The 4dπ level of CaH²⁰⁺ at R = 2 bohr

An electron in ℝ³ has H = −½Δ − 20/r_A − 1/r_B in atomic units, with A and B fixed 2 apart. In ξ = (r_A+r_B)/2 and η = (r_B−r_A)/2, 4dπ has axial angular momentum m = 1, one node in ξ and one node in η. We enclose the 4dπ eigenvalue E.

Bounds are rounded outwards (lower ones down, upper ones up). Gaps and percentages come from the printed numbers, unless stated otherwise.

At R = 0 the level is the 4d state of charge 21, at −441/32. 3pπ and 4dπ never cross, so at large R they end at −200/9 (n = 3 on A) and −25/2 (n = 4 on A), 4dπ with parabolic numbers n₁ = 1, n₂ = 1. The multipole series −25/2 − 1/R + 3/(10R³) estimates −12.9625, without proof.

With E = −(1/2)p², 2r_Ar_B(H−E) splits into
X = −∂(ξ²−1)∂ + 1/(ξ²−1) + p²(ξ²−1) − 42ξ on ξ > 1 and Y = −∂(1−η²)∂ + 1/(1−η²) + p²(1−η²) − 38η on |η| < 1.
Let α be X's second eigenvalue, and β Y's second. Both grow with p, and they cancel at the p of 4dπ. So any p and λ with α ≥ λ ≥ −β prove E ≥ −(1/2)p², and the reverse inequalities prove the reverse.

For a lower bound take p = 5.12 and λ = −9.5, and put ν = 42/2p = 525/128 and x = 10.24(ξ−1). Expand in Laguerre functions, f = √x e^(−x/2) Σ cₖLₖ⁽¹⁾(x), whose squared norms go as the binomials C(k+1,1). X is the diagonal 20.48(k+1) − ν(ν−1) − 42, plus D†D with D = x d/dx + x/2 − 397/128, minus 5.12/(x+20.48). D†D is a sum of squares that link neighbouring k. The last term is −1/4 plus more squares, since f²x/(x+20.48) is the minimum of (f−d)² + xd²/20.48 over a second series d with coefficients dₖ. Dropping the squares that reach k ≥ 3 can only lower X + 9.5. It leaves a diagonal tail ≥ 36.4 and this form, exact in the proof and rounded here:
−24.99c₀² − 9.023c₁² + 47.91c₂² + (2.602c₀ + 2c₁)² + 2(1.602c₁ + 3c₂)² + 0.25(c₀ − d₀)² + 0.5(c₁ − d₁)² + 0.75(c₂ − d₂)² + 0.02441(d₀ − d₁)² + 0.07324(d₁ − d₂)².
Gaussian elimination, here and below on the exact form, gives the pivots 0.274 (d₀), −18.2 (c₀), 0.596 (d₁), 1.66 (c₁), 0.812 (d₂), 11.0 (c₂). Each negative one counts an eigenvalue under λ, and with one negative pivot, α ≥ −9.5.

On series Σ (2l+1)uₗPₗ⁽¹⁾(η) of associated Legendre functions, Y − 9.5 has the form Σ C(l+1,2)[(2l+1)(l²+l−47.5)uₗ² + 38(l+2)(uₗ−uₗ₊₁)² + 26.2144(l+2)(l+3)(uₗ−uₗ₊₂)²/(2l+3)]. Dropping the squares that reach l ≥ 10 leaves a tail ≥ 62.5 and this symmetric 9×9 band matrix:
l | diagonal | to l+1 | to l+2 | pivot
1 | 40.41 | −114 | −62.91 | 40.4
2 | 172.2 | −456 | −224.7 | −149
3 | 692.2 | −1140 | −524.3 | 3281
4 | 2171 | −2280 | −1001 | 2498
5 | 5601 | −3990 | −1694 | 3381
6 | 12516 | −6384 | −2642 | 4968
7 | 25110 | −9576 | −3886 | 8506
8 | 40892 | −13680 | – | 15509
9 | 53903 | – | – | 25808
With one negative pivot, β ≥ 9.5 and E ≥ −(1/2)(5.12)² ≥ −13.11.

For an upper bound keep every square, but set the coefficients with k ≥ 3 or l ≥ 10 to zero, which can only raise α and β. At p = 5.08, λ = −9.7 and ν = 525/127, X + 9.7 gives
−25.18c₀² − 9.730c₁² + 46.37c₂² + (2.634c₀ + 2c₁)² + 2(1.634c₁ + 3c₂)² + 3(0.6339c₂)² + 0.25(c₀ − d₀)² + 0.5(c₁ − d₁)² + 0.75(c₂ − d₂)² + 0.02461(d₀ − d₁)² + 0.07382(d₁ − d₂)² + 0.1476d₂²,
with pivots 0.275 (d₀), −18.2 (c₀), 0.596 (d₁), 1.20 (c₁), 0.959 (d₂), −13.7 (c₂), so α < −9.7. Y − 9.7 gives Σ C(l+1,2)[(2l+1)(l²+l−47.7)uₗ² + 38(l+2)(uₗ−uₗ₊₁)² + 25.8064(l+2)(l+3)(uₗ−uₗ₊₂)²/(2l+3)]:
l | diagonal | to l+1 | to l+2 | pivot
1 | 38.84 | −114 | −61.94 | 38.8
2 | 165.7 | −456 | −221.2 | −169
3 | 674.7 | −1140 | −516.1 | 2984
4 | 2134 | −2280 | −985.3 | 2392
5 | 5533 | −3990 | −1667 | 3169
6 | 12405 | −6384 | −2601 | 4263
7 | 24939 | −9576 | −3825 | 5108
8 | 46107 | −13680 | – | 116
9 | 79781 | – | – | −5.31×10⁶
With 2 negative pivots, β < 9.7 and E < −12.90.

Keeping N Laguerre and L Legendre terms, and tuning p, gives these bounds on E. The spreads are the distances between the two bounds on α, and on β, at the true p.
N | L | α spread | β spread | lower | upper | gap/(−E) | time
0 | 0 | – | – | −46.2 | none | – | 6 ms
3 | 3 | 0.01 | 48 | −30.7 | −8.4 | 172% | 9 ms
3 | 5 | 0.01 | 12 | −15.8 | −11.6 | 32% | 8 ms
3 | 7 | 0.01 | 4 | −14.1 | −12.8 | 10% | 10 ms
3 | 9 | 0.01 | 0.1 | −13.008 | −12.962 | 0.35% | 8 ms
3 | 11 | 0.01 | 0.002 | −12.9712 | −12.9670 | 0.032% | 8 ms
4 | 13 | 9×10⁻⁶ | 8×10⁻⁶ | −12.9679424 | −12.9679371 | 4.1×10⁻⁵% | 9 ms
5 | 15 | 5×10⁻⁸ | 2×10⁻⁸ | −12.967938017 | −12.967937994 | 1.8×10⁻⁷% | 10 ms
The first row, with no squares, solves 8p + 21/p − 441/p² = 74.25. With long cuts but one whole group of squares omitted, the bound is −25.6 without 38(1−η) (97% too low), −21.2 without p²(1−η²) (63% too low), −14.3 without D†D (10% too low) and −12.980 without the differences of the dₖ (0.093% too low). The estimate −12.9625 was 0.042% too high.

Uncertified, the eigenfunctions of X and Y for 4dπ have ⟨ξ⟩ = 1.420, ⟨ξ²⟩ = 2.122, ⟨η⟩ = 0.646 and ⟨η²⟩ = 0.472. So ⟨1/r_A⟩ = (1.420 + 0.646)/(2.122 − 0.472) = 1.25, ⟨1/r_B⟩ = (1.420 − 0.646)/(2.122 − 0.472) = 0.469. Their unrounded values give ⟨−½Δ⟩ = 12.6 and, by the virial theorem, dE/dR = 0.21.

Changing B's charge at R = 2, cuts that reach a gap of 0.01% before rounding give:
Z_B | p | N | L | E
0 | 5.0 | 4 | 11 | [−12.501, −12.499]
0.25 | 5.0 | 4 | 11 | [−12.618, −12.616]
0.5 | 5.0 | 4 | 11 | [−12.735, −12.733]
0.75 | 5.1 | 4 | 11 | [−12.852, −12.850]
1 | 5.1 | 4 | 11 | [−12.969, −12.967]
1.25 | 5.1 | 4 | 11 | [−13.086, −13.085]
1.5 | 5.1 | 4 | 11 | [−13.204, −13.202]